A waveguide of width 3 with three bulges

x | 0 | 3 | 7 | 8 | 14 | 17 | 18 | 21 | 25 | 29
ceiling | 3 | 2 | 2 | 2 | −1 | −1 | 0 | −2 | −1 | −5
floor | 0 | −1 | −2 | −1 | −2 | −3 | −4 | −5 | −7 | −8

Two hard walls run straight between these heights, and level beyond them. Bound the eigenvalues λₙ of −∇² below the continuum.

Bounds are rounded outwards (lower ones down, upper ones up), and all levels with the potential V are rounded down. Gaps and percentages come from the printed numbers.

The continuum's edge is π²/9 = 1.096623. A cross-section of width w costs at least V = π²/w², so the lowest level of −f″ + Vf is a lower bound. Trial states f(x) times the local transverse ground state instead see W = V + (π²(a² + ab + b²)/3 + (a − b)²/4)/w², where a and b are the floor's and ceiling's slopes. So every level of −f″ + Wf is an upper bound (Born–Huang).

x | w | a, b | Ww²
0 to 3 | 3 | −1/3, −1/3 | 10π²/9 = 10.97
3 to 7 | 3 to 4 | −1/4, 0 | 49π²/48 + 1/64 = 10.09
7 to 8 | 4 to 3 | 1, 0 | 4π²/3 + 1/4 = 13.41
8 to 14 | 3 to 1 | −1/6, −1/2 | 121π²/108 + 1/36 = 11.09
14 to 17 | 1 to 2 | −1/3, 0 | 28π²/27 + 1/36 = 10.26
17 to 18 | 2 to 4 | −1, 1 | 4π²/3 + 1 = 14.16
18 to 21 | 4 to 3 | −1/3, −2/3 | 34π²/27 + 1/36 = 12.46
21 to 25 | 3 to 6 | −1/2, 1/4 | 17π²/16 + 9/64 = 10.63
25 to 29 | 6 to 3 | −1/4, −1 | 23π²/16 + 9/64 = 14.33

At the energy edge − κ², the solution that decays on the left starts with f′/f = κ. By Sturm, a level lies lower exactly if f has a node or ends with f′/f < −κ. In unit steps, integrate with each step's least V at κ = 0.8, and with its largest W at κ = 0.62. The integration carries unrounded values.

to x | w there | least V | f′/f | largest W | f′/f
1 | 3 | 1.097 | 0.800 | 1.218 | 0.688
2 | 3 | 1.097 | 0.800 | 1.218 | 0.706
3 | 3 | 1.097 | 0.800 | 1.218 | 0.710
4 | 13/4 | 0.934 | 0.717 | 1.121 | 0.658
5 | 7/2 | 0.806 | 0.627 | 0.955 | 0.549
6 | 15/4 | 0.702 | 0.540 | 0.824 | 0.429
7 | 4 | 0.617 | 0.458 | 0.718 | 0.304
8 | 3 | 0.617 | 0.425 | 1.490 | 0.746
9 | 8/3 | 1.097 | 0.707 | 1.559 | 0.890
10 | 7/3 | 1.388 | 0.923 | 2.036 | 1.122
11 | 2 | 1.813 | 1.139 | 2.771 | 1.415
12 | 5/3 | 2.467 | 1.400 | 3.991 | 1.799
13 | 4/3 | 3.553 | 1.748 | 6.236 | 2.345
14 | 1 | 5.552 | 2.251 | 11.085 | 3.219
15 | 4/3 | 5.552 | 2.257 | 10.263 | 3.091
16 | 5/3 | 3.553 | 1.773 | 5.773 | 2.257
17 | 2 | 2.467 | 1.437 | 3.695 | 1.742
18 | 4 | 0.617 | 0.672 | 3.540 | 1.684
19 | 11/3 | 0.617 | 0.503 | 0.926 | 0.732
20 | 10/3 | 0.734 | 0.518 | 1.121 | 0.664
21 | 3 | 0.888 | 0.617 | 1.384 | 0.787
22 | 15/4 | 0.702 | 0.537 | 1.181 | 0.709
23 | 9/2 | 0.487 | 0.371 | 0.756 | 0.443
24 | 21/4 | 0.358 | 0.194 | 0.525 | 0.165
25 | 6 | 0.274 | −0.0002 | 0.386 | −0.171
26 | 21/4 | 0.274 | −0.195 | 0.520 | −0.461
27 | 9/2 | 0.358 | −0.371 | 0.708 | −0.866
28 | 15/4 | 0.487 | −0.539 | 1.019 | −2.764
29 | 3 | 0.702 | −0.623 | 1.592 | node

The first ends above −0.8 with no node, so no level is below 0.4566. The second has a node, so λ₁ ≤ 0.7123. These and finer steps give these levels, where with V only the first is a bound:

step | levels with V | with W
1 | 0.4589, 0.7974, 0.8585, 0.9968 | 0.7008, 1.0805
1/4 | 0.4981, 0.8706, 0.9097, 1.0685 | 0.6288, 1.0123, 1.0806
1/32 | 0.5113, 0.8938, 0.9266, 1.09040 | 0.6113, 0.9938, 1.0544

Cutting off a lead 1.5 widths down with a Robin wall of coefficient κ leaves a tail that costs at least its threshold minus κ². So λₙ is at least the smaller of that and the cut region's n-th level, which finite elements bound by Lehmann–Goerisch. The same functions, with tails that decay at the rate κ, give upper bounds. Binding is the edge minus the upper bound.

n | κ | lower | upper | binding/edge | gap/binding
1 | 0.708 | 0.595246 | 0.595248 | 45.7% | 0.00040%
2 | 0.3587 | 0.967849 | 0.967857 | 11.7% | 0.0062%
3 | 0.3385 | 0.981991 | 0.981996 | 10.5% | 0.0044%

Neumann cuts at x = 0 and 29 leave level 4 at or above 1.215, so exactly three levels lie below the edge. Of the binding energies of the first three, in steps of 1/32, V gives 117%, 158% and 148%, and W gives 97%, 80% and 37%. The stepped V also has one spurious level.